Young-diagram inequalities for the SU(3) J₁–J₂–J₃ chain

For each n ∈ ℤ, the site aₙ has three states (colours), P swaps two sites, and

H = Σₙ [2 [P(aₙ, aₙ₊₁) + P(aₙ, aₙ₊₂)] + 3 P(aₙ, aₙ₊₃)].

Bound the ground-state energy per site, e, in exact rationals.

Bounds and percentage ranges are rounded outwards (lower ends down, upper ends up), but values after ≈ are rounded to the nearest. The gap and percentages come from the printed bounds.

Averaged over n, let x = ⟨P(aₙ, aₙ₊₁)⟩, y = ⟨P(aₙ, aₙ₊₂)⟩ and z = ⟨P(aₙ, aₙ₊₃)⟩, so that e = 2x + 2y + 3z. A block here is two groups of sites, with one coupling inside each and one between them. The sum P(A) of all swaps in a group equals Σ(column − row) over the boxes of its Young diagram, which has at most three rows and is written by row lengths. The swaps across are P(A; B) = P(A ∪ B) − P(A) − P(B), and α⊗β → γ gives the diagrams of A, B and A ∪ B. A block's lowest level is a linear inequality on the means, and a linear program combines these.

Single bonds give x ≥ −1, y ≥ −1 and z ≥ −1, so e ≥ −2 − 2 − 3 = −7. Such blocks of three gain nothing in x, y and z alone.

Blocks of four sites:
- P(a₁, a₂, a₃, a₄) is least in [211], at −1 − 2 + 1 = −2, so 3x + 2y + z ≥ −2 (the last optimum had −6).
- P(a₁, a₅; a₂, a₄) is least for [11]⊗[2] → [211], at −2 + 1 − 1 = −2, tied with [2]⊗[11] → [211] and [2]⊗[2] → [22], so x + z ≥ −1 (was −2).
- P(a₁, a₆; a₃, a₄) is least for [11]⊗[2] → [211], at −2 + 1 − 1 = −2, tied with [2]⊗[11] → [211] and [2]⊗[2] → [22], so y + z ≥ −1 (was −2).
Then e = (1/4)(3x + 2y + z) + (5/4)(x + z) + (3/2)(y + z) ≥ −1/2 − 5/4 − 3/2 = −13/4 = −3.25. An optimal point is x = −1/4, y = −1/4, z = −3/4.

Blocks of five sites:
- 3P(a₂, a₃, a₄; a₁, a₅) + 5P(a₂, a₃, a₄) is least for [111]⊗[11] → [221], at 3(−2 + 3 + 1) + 5×(−3) = −9, tied with [111]⊗[2] → [311] and [21]⊗[2] → [221], so 16x + 11y + 6z ≥ −9 (was −45/4).
Then e = (1/21)(16x + 11y + 6z) + (26/21)(x + z) + (31/21)(y + z) ≥ −3/7 − 26/21 − 31/21 = −22/7 ≈ −3.1429. An optimal point is x = −1/7, y = −1/7, z = −6/7.

Blocks of six sites:
- P(a₁, a₂, a₃, a₆, a₇; a₄) is least for [32]⊗[1] → [321], at 0 − 2 = −2, tied with [41]⊗[1] → [411], so x + 2y + 2z ≥ −2 (was −15/7).
Then e = (x + 2y + 2z) + (x + z) ≥ −2 − 1 = −3. An optimal point is x = 0, y = 0, z = −1.

Bring in the uncoupled p = ⟨P(aₙ, aₙ₊₄)⟩, q = ⟨P(aₙ, aₙ₊₅)⟩ and r = ⟨P(aₙ, aₙ₊₆)⟩, which must cancel in the end:
- 4P(a₁, a₂, a₃, a₅, a₇; a₄) + P(a₁, a₂, a₃, a₅, a₇) is least for [221]⊗[1] → [222], at 4(−3 + 2) + (−2) = −6, tied with [32]⊗[1] → [321], so 10x + 7y + 9z + 2p + q + r ≥ −6.
- −2P(a₁, a₂; a₆) + P(a₁, a₂) is least for [11]⊗[1] → [21], at −2(0 + 1) + (−1) = −3, tied with [2]⊗[1] → [3], so x − 2p − 2q ≥ −3.
- 2P(a₁, a₇; a₄) − P(a₁, a₇) is least for [11]⊗[1] → [111], at 2(−3 + 1) − (−1) = −3, tied with [2]⊗[1] → [21], so 4z − r ≥ −3.
- P(a₁, a₅) is ±1, so p ≤ 1.
Then e = (1/4)(x + 2y + 2z) + (1/6)(10x + 7y + 9z + 2p + q + r) + (1/12)(x − 2p − 2q) + (1/3)(y + z) + (1/6)(4z − r) − (1/6)p ≥ −1/2 − 1 − 1/4 − 1/3 − 1/2 − 1/6 = −11/4 = −2.75. An optimal point is x = 0, y = −1/4, z = −3/4, p = 1, q = 1/2, r = 0.

All two-group blocks of up to six among seven consecutive sites, with 6 unknowns, stay at −11/4. The uncoupled p, q and r were picked with hindsight, by trying subsets of the means in this program's certificate.

From above, take products of antisymmetrized blocks. A swap is −1 inside one, and between blocks its mean is the chance of equal colours. Periods of 1, 2, 3 and 4 sites were searched.
- Single sites, repeated every four sites: give colour 1 to a₁, colour 2 to a₂, a₄ and colour 3 to a₃. Then x = 0, y = (2×0 + 2×1)/4 = 1/2 and z = 0, so e ≤ 1.
- Pairs, repeated every four sites: antisymmetrize a₁a₄ in colours {1, 2} and a₃a₆ in colours {1, 3}. Then x = (2×1/4 + 2×1/2)/4 = 3/8, y = 1/4 and z = (−2×1 + 2×1/4)/4 = −3/8, so e ≤ 1/8 = 0.125.
- Up to three sites, repeated every three sites: antisymmetrize a₁a₂a₃ in a singlet. Then x = (−2×1 + 1/3)/3 = −5/9, y = (−1 + 2×1/3)/3 = −1/9 and z = 1/3, so e ≤ −1/3 ≈ −0.3333.

Numerically, weighted clusters of 9 sites certify e ≥ −2.174 (7 s), and a matrix-product state of bond dimension 32 certifies e ≤ −1.308 (1 s). The gap between the rational bounds −11/4 and −1/3 is 2.42, about 66% of the best upper bound's depth below the infinite-temperature energy of 7/3. By the numerical bounds, the rational lower bound's own error is 23 to 60% of that gap.

The matrix-product state has x = −0.030, y = −0.156, z = −0.312, p = 0.569, q = 0.411 and r = 0.226 (uncertified).

With coupling J on the z bonds, e = 2x + 2y + Jz. Keep to coupled pairs. Other blocks then matter too:
- P(a₁, a₄; a₂, a₃) is least for [11]⊗[2] → [211], at −2 + 1 − 1 = −2, tied with [2]⊗[11] → [211] and [2]⊗[2] → [22], so x + y ≥ −1.
- 2P(a₁, a₄, a₅; a₂, a₃) + P(a₂, a₃) is least for [21]⊗[2] → [221], at 2(−2 − 0 − 1) + 1 = −5, tied with [3]⊗[11] → [311], so 5x + 6y + 2z ≥ −5.
- P(a₁, a₂, a₅, a₆; a₃, a₄) + P(a₃, a₄) is least for [22]⊗[2] → [222], at (−3 − 0 − 1) + 1 = −3, tied with [4]⊗[11] → [411], so 3x + 4y + 2z ≥ −3.
- P(a₁, a₂, a₃, a₅, a₇; a₄) is least for [32]⊗[1] → [321], at 0 − 2 = −2, tied with [41]⊗[1] → [411], so 2x + y + 2z ≥ −2.

J | optimal x, y, z | e ≥
0 to 32/31 | −1/8, −7/8, 7/16 | −2 + (7/16)J
32/31 to 32/21 | −1/16, −7/16, −17/32 | −1 − (17/32)J
32/21 to 8/3 | −1/6, −1/6, −3/4 | −2/3 − (3/4)J
8/3 to 8 | 0, 0, −1 | −J